Weighted clusters for a Kitaev–Heisenberg–Γ-type model on the hyperoctagon lattice, J = 0.3, Γ = 1

Spins 1/2 with Pauli matrices σ = (X, Y, Z) sit on the infinite hyperoctagon lattice (the cubic three-coordinated net (10,3)-a). Its 3D cell has four sites (A1 to A4), and A4(1,0,0) is A4 shifted by (1,0,0) cells. Each cell's six bonds are equivalent, with K = 1: x-bonds A1–A2, A3–A4(1,0,0); y-bonds A1–A3(0,1,0), A2–A4; z-bonds A1–A4(0,0,−1), A2–A3.
H = Σ K σᵞᵢσᵞⱼ + J Σ σᵢ·σⱼ + Γ Σ (σᵅᵢσᵝⱼ + σᵝᵢσᵅⱼ) counts each bond once, with J = 0.3 and Γ = 1. Here γ is the bond's own axis, and α and β are the other two. Bound the ground-state energy per site, e.

Bounds are rounded outwards (lower ones down, upper ones up). Unless stated otherwise, gaps and percentages come from the printed numbers.

Let k be the mean of ⟨σᵞσᵞ⟩ over the bonds, c that of ⟨σ·σ⟩ over the bonds and g that of ⟨σᵅσᵝ + σᵝσᵅ⟩ over the bonds. Then e = 1.5 k + 0.45 c + 1.5 g. A symmetry that permutes the bonds' axes permutes X, Y and Z with them, by a rotation that includes time reversal if the permutation is odd. One bond is diagonal in Bell states, with levels −1.9, −0.7, −0.7, 3.3. Term by term, e ≥ −(3/2) × 1.9 = −2.8500.

Any state bounds e from above. These repeat a unit along the given cell vectors, perhaps with commuting or disjoint gates on top, so that interval arithmetic can evaluate them on the infinite lattice.
optimized unit | repeated by | e ≤
eight unentangled spins | (1,1,0) (1,0,1) (0,1,1) | −1.95 + 10⁻⁶
eight spins with 12 commuting gates exp(−iθSᶻSᶻ), one a bond, in local axes | (1,1,0) (1,0,1) (0,1,1) | −2.0009
one 16-site cluster | (1,1,2) (1,−1,0) (0,1,−1) | −1.9877
one 16-site cluster joined by two 4-site, two 3-site and one 2-site gate | (1,1,2) (1,−1,0) (0,1,−1) | −2.0031

For Anderson's cluster bound, spread one cell's total couplings, 6 for k, 1.8 for c and 6 for g, over the matching terms in a cluster, to make an operator W. Averaged over its symmetry copies, ⟨W⟩ = 4e in the ground state, so e ≥ λ/4 for its lowest eigenvalue λ. The weights can be tuned, and other terms added with weights that cancel over equivalent places, since neither changes that average. These are five of 16 clusters tried with tuned weights, each the best trade-off of bound and simplicity in its size range, except III, picked as a weaker contrast:
I, A1 with its three neighbours: A1, A2, A3(0,1,0), A4(0,0,−1)
II, a bond with its four neighbours: A1, A2, A3, A4, A3(0,1,0), A4(0,0,−1)
III, A1 with two of its three neighbours and four further sites: A1, A3(0,1,0), A4(0,0,−1), A2(0,1,0), A2(0,0,−1), A3(0,0,−1), A4(0,1,0)
IV, A1 with its three neighbours and four further sites: A1, A2, A3(0,1,0), A4(0,0,−1), A2(0,1,0), A2(0,0,−1), A3(−1,0,−1), A4(1,1,0)
V, A1 with its three neighbours and six further sites: A1, A2, A3(0,1,0), A4(0,0,−1), A3, A4, A2(0,1,0), A2(0,0,−1), A3(−1,0,−1), A4(1,1,0)

The table has certified lower bounds on e, with the number of free weights in brackets. The gap is from a row's best bound to the best trial state's energy, relative to that energy's magnitude, 2.0031.
cluster | sites | bonds | equal weights | tuned weights | added pair terms | added four-site terms | gap | seconds
I | 4 | 3 | −2.0651 | none free | −2.0651 (1) | none free | 3.1% | <0.1
II | 6 | 5 | −2.0598 | −2.0399 (3) | −2.0207 (20) | −2.0194 (47) | 0.81% | 0.7
III | 7 | 6 | −2.1039 | −2.0751 (6) | −2.0591 (69) | not run | 2.8% | 8
IV | 8 | 7 | −2.0504 | −2.0287 (9) | −2.0083 (94) | not run | 0.26% | 13
V | 10 | 9 | −2.0457 | −2.0213 (3) | −2.0069 (33) | not run | 0.19% | 17
On V, tuned weights close 57% of the gap from −2.0457 and added pair terms 34%. The 6 sites of II beat the 7 of III by 0.0397.

Number the sites of IV from 1 to 8. Each row's terms share its weight evenly.
for | terms | equal weight | mean in a ground state of that W | tuned weight
k | 1–2 | 6/7 | −0.520 | 1.1
k | 1–3, 1–4 | 12/7 | −0.372 | 3.4
k | 3–5, 4–6 | 12/7 | −0.498 | 0.7
k | 3–8, 4–7 | 12/7 | −0.496 | 0.8
c | 1–2 | 9/35 | −1.557 | 0.3
c | 1–3, 1–4 | 18/35 | −1.077 | 0.8
c | 3–5, 4–6 | 18/35 | −1.470 | 0.4
c | 3–8, 4–7 | 18/35 | −1.469 | 0.3
g | 1–2 | 6/7 | −0.463 | 1.1
g | 1–3, 1–4 | 12/7 | −0.548 | 3.4
g | 3–5, 4–6 | 12/7 | −0.471 | 0.7
g | 3–8, 4–7 | 12/7 | −0.470 | 0.8
Equal weights let k be −0.520 on 1–2 but −0.372 on the equivalent 1–3. Tuning gives these two terms the weights 1.1 and 1.7, and both means become −0.437 in a mixture of the tuned W's lowest states. With these rounded weights, interval Cholesky factorization proves W ≥ −8.1179, so e ≥ −2.0295. The table's −2.0287 comes from a separate certificate, with the weights tuned to seven decimals.

That optimum still tells apart operators that the lattice makes equivalent. Added terms equalize the sets (a), (b) and (c) in turn, each the best of up to four tried, using 29 of the 85 further free weights.
set | added terms | mean just before its turn | weight
(a) | X₁Y₆, X₁Z₅ | 0.348 | 0.08
(a) | Y₁X₅, Z₁X₆ | 0.295 | −0.07
(a) | Y₁X₇, Z₁X₈ | 0.344 | 0.06
(a) | Y₁Z₈, Z₁Y₇ | 0.295 | −0.2
(a) | X₂Y₄, X₂Z₃ | 0.341 | 0.02
(a) | Y₂Z₄, Z₂Y₃ | 0.311 | −0.13
(a) | X₃Z₄, Y₃X₄ | 0.317 | 0.15
(a) | Z₆X₇, Y₅X₈ | 0.336 | 0.04
(a) | Y₆Z₇, Z₅Y₈ | 0.335 | 0.05
(b) | X₁Y₂, X₁Z₂ | −0.286 | −0.29
(b) | Y₁X₂, Z₁X₂ | −0.240 | −0.35
(b) | X₁Y₃, X₁Z₄ | −0.260 | 0.85
(b) | Y₁X₃, Z₁X₄ | −0.242 | 0.98
(b) | Y₁Z₃, Z₁Y₄ | −0.265 | 0.61
(b) | Y₁Z₄, Z₁Y₃ | −0.226 | 0.62
(b) | X₃Z₅, X₄Y₆ | −0.255 | −0.51
(b) | Y₃Z₅, Z₄Y₆ | −0.238 | −0.22
(b) | Z₃X₅, Y₄X₆ | −0.287 | −0.36
(b) | Y₄Z₆, Z₃Y₅ | −0.278 | −0.26
(b) | X₃Y₈, X₄Z₇ | −0.270 | −0.13
(b) | X₃Z₈, X₄Y₇ | −0.291 | −0.32
(b) | Z₄X₇, Y₃X₈ | −0.240 | −0.13
(b) | Y₄X₇, Z₃X₈ | −0.255 | −0.49
(c) | Y₁Y₅, Z₁Z₆ | 0.325 | 0.04
(c) | Y₁Y₆, Z₁Z₅ | 0.320 | −0.25
(c) | X₁X₇, X₁X₈ | 0.323 | −0.36
(c) | Y₁Y₈, Z₁Z₇ | 0.325 | 0.11
(c) | X₂X₃, X₂X₄ | 0.331 | −0.12
(c) | Y₂Y₃, Z₂Z₄ | 0.337 | 0.43
(c) | Y₃Y₄, Z₃Z₄ | 0.326 | −0.14
(c) | X₅X₈, X₆X₇ | 0.354 | 0.08
(c) | Y₆Y₇, Z₅Z₈ | 0.359 | 0.21
The twelve earlier weights are now 0.12, 4.28, 1.17, 0.43, 0.37, 1.2, 0.01, 0.22, 0.16, 4.89, 0.67, 0.28. With this rounding, W ≥ −8.0514, so e ≥ −2.0129, a gain of 0.0166. With unrounded weights, the three steps bring 23.7%, 62.7% and 13.6% of the gain. The table's −2.0083 comes from a separate certificate, with all 94 free weights tuned to seven decimals.

The best lower bound is the table's entry for V with added pair terms, whose certificate isn't printed. So −2.0069 ≤ e ≤ −2.0031, which is 0.0531 to 0.0569 below the unentangled state's −1.95. Diagonalizing 16 sites with periods (1,2,1) (1,0,1) (1,0,−1) gives an uncertified −2.0060.
uncertified mean | optimum of cluster V | best trial state | difference × coefficient in e
k | −0.4088 | −0.4026 | 0.0093
c | −1.2173 | −1.2054 | 0.0054
g | −0.5639 | −0.5712 | −0.0110
The last column adds up to 0.0037, which differs from cluster V's gap of 0.0038 owing to rounding.

Retuning cluster IV, without added terms, at other values of Γ gives these bounds, beside its uncertified means:
Γ | e ≥ | k | c | g
0.25 | −1.5897 | −0.55 | −1.53 | −0.22
0.5 | −1.6963 | −0.52 | −1.46 | −0.35
0.75 | −1.8456 | −0.48 | −1.38 | −0.45
1.25 | −2.2398 | −0.39 | −1.20 | −0.60
1.5 | −2.4726 | −0.35 | −1.12 | −0.64
2 | −2.9856 | −0.25 | −0.89 | −0.74
Used as a trial state at another Γ, the original ground state has energy e + (1.5 g)(Γ − 1), which can't be below that row's bound. Since e ≤ −2.0031, Γ = 1.5 gives g ≥ (−2.4726 + 2.0031)/0.75 ≥ −0.626 and Γ = 0.75 gives g ≤ (−1.8456 + 2.0031)/(−0.375) ≤ −0.420.